Quantum free energy of scalar vibrations on the NiAs net with two types of bond at T = 1/10

The infinite NiAs net has sites A, B, C and D in each cell (r₁,r₂,r₃). With a bare letter meaning cell 0, the bonds of type 1 are the translates of A–B, A–B(1,0,0), A–B(0,1,0), A–D(0,0,−1), A–D(1,0,−1) and A–D(0,1,−1); those of type 2 are the translates of B–C, B–C(1,0,0), B–C(0,1,0), C–D, C–D(−1,0,0) and C–D(0,−1,0). Each site has one displacement u, with mass 1 on A, B, D and 2 on C. Bonds have energy ½κ(u − u′)², with κ = 3 on type 1 and 1 on type 2. With ħ and Boltzmann's constant 1, bound W, the excess of the quantum over the classical free energy per mode.

Bounds are rounded outwards (lower ones down, upper ones up), and the gaps between them come from the printed numbers.

W is the mean of g = T ln(sinh y/y), y = 5√x, over the eigenvalues x = ω² of D, the matrix of force constants with each row divided by the mass of its site. As a sum of T ln(1 + x/ν²) over Matsubara frequencies ν, g(x) has derivatives of alternating sign. The absolute entries of D map the site weights (7, 4, 1, 4) to (198, 114, 15, 114), at most 57/2 times as much, so x ≤ 57/2.

Site A has six springs of 3 to mass 1, so Dᵢᵢ = 18 and (D²)ᵢᵢ = 18² + 6×9 = 378.
Each of the two sites B and D has three springs of 3 to mass 1 and three springs of 1 to mass 2, so Dᵢᵢ = 12 and (D²)ᵢᵢ = 12² + 3×9 + 3×1/2 = 345/2.
Site C has six springs of 1 to mass 1, so Dᵢᵢ = 3 and (D²)ᵢᵢ = 3² + 6×1/2 = 12.

For k = 0, 1, …, the moments mₖ = ⟨xᵏ⟩ begin 1, 45/4, 735/4, 7155/2, 306831/4, 1743300, 41107101, 993608685. The means of (57/2 − x)xᵏ begin 69/4, 1095/8, 13275/8, 25251, 3542967/8, 8576949.

A Gauss, Radau or Lobatto rule replaces the spectrum by a few weighted nodes with the same moments up to order K, fixing none, one or both ends of x's range as nodes. The others are the roots of a polynomial that is orthogonal under the weight which vanishes at those ends. The rule integrates a Hermite interpolant of g, whose remainder has one sign, so rules with a node at 0 give lower bounds and the others upper bounds.
K = 1: Lobatto gives (23/38) g(0) + (15/38) g(57/2), so W ≥ 0.896.
   Gauss gives g(45/4), so W ≤ 1.326.
K = 2: Radau gives (61/196) g(0) + (135/196) g(49/3), so W ≥ 1.137.
   Radau gives 0.8388 g(365/46) + (305/1892) g(57/2) ≈ 0.9014 + 0.3662, so W ≤ 1.268.
K = 3: Lobatto gives 0.2091 g(0) + 0.68941 g(885/73) + 0.10148 g(57/2) ≈ 0 + 0.95546 + 0.23051, so W ≥ 1.185.
   Gauss, from the roots of 61x² − 1611x + 6915, gives 0.6251 g(5.394) + 0.37486 g(21.016) ≈ 0.5293 + 0.7158, so W ≤ 1.246.
K = 4: Radau, from the roots of 2305x² − 73101x + 460993, gives 0.1348 g(0) + 0.6047 g(8.684) + 0.2605 g(23.03) ≈ 0 + 0.686 + 0.524, so W ≥ 1.210.
   Radau, from the roots of 70325x² − 1482331x + 4997015, gives 0.5013 g(4.213) + 0.43611 g(16.865) + 0.06255 g(57/2) ≈ 0.3630 + 0.7335 + 0.1421, so W ≤ 1.239.
K = 5: Lobatto, from the roots of x² − 26.636x + 138.43, gives 0.1018 g(0) + 0.53777 g(7.078) + 0.31640 g(19.558) + 0.044056 g(57/2) ≈ 0 + 0.5389 + 0.5797 + 0.1001, so W ≥ 1.218.
   Gauss, from the roots of 1243010x³ − 50023515x² + 528610409x − 1201914495, gives 0.37152 g(3.1273) + 0.44697 g(12.624) + 0.1815 g(24.49) ≈ 0.2218 + 0.6345 + 0.3783, so W ≤ 1.235.

Gaps are relative to the last row's midpoint, W ≈ 1.23, and some odd K are skipped.
K | W ≥ | W ≤ | gap/W
6 | 1.2257 | 1.2336 | 0.64%
7 | 1.2294 | 1.2332 | 0.31%
8 | 1.2311 | 1.2330 | 0.15%
10 | 1.23194 | 1.23265 | 0.058%
12 | 1.23226 | 1.23256 | 0.024%
14 | 1.23235 | 1.23250 | 0.012%
16 | 1.232406 | 1.232476 | 0.0057%
These rules and 16 exact moments took 0.2 s. The Wigner–Kirkwood series begins 75/16 − 6125/96 + 165625/84 − 45659375/576 ≈ −77357, with growing terms. Over a range of T, K = 8 gives:
T | W ≥ | W ≤
2/5 | 0.775635 | 0.775659
1/5 | 1.03455 | 1.03506
1/10 | 1.2311 | 1.2330
1/20 | 1.3633 | 1.3666
1/40 | 1.4463 | 1.4507

The derivatives of √x and ln x alternate too, so the K = 16 rules put the zero-point energy per mode at 1.56805 ≤ ⟨ω⟩/2 ≤ 1.56864. For the classical free energy T⟨ln(ω/T)⟩ they give only the upper bound 0.3362, since the lower rule has a node at ω = 0.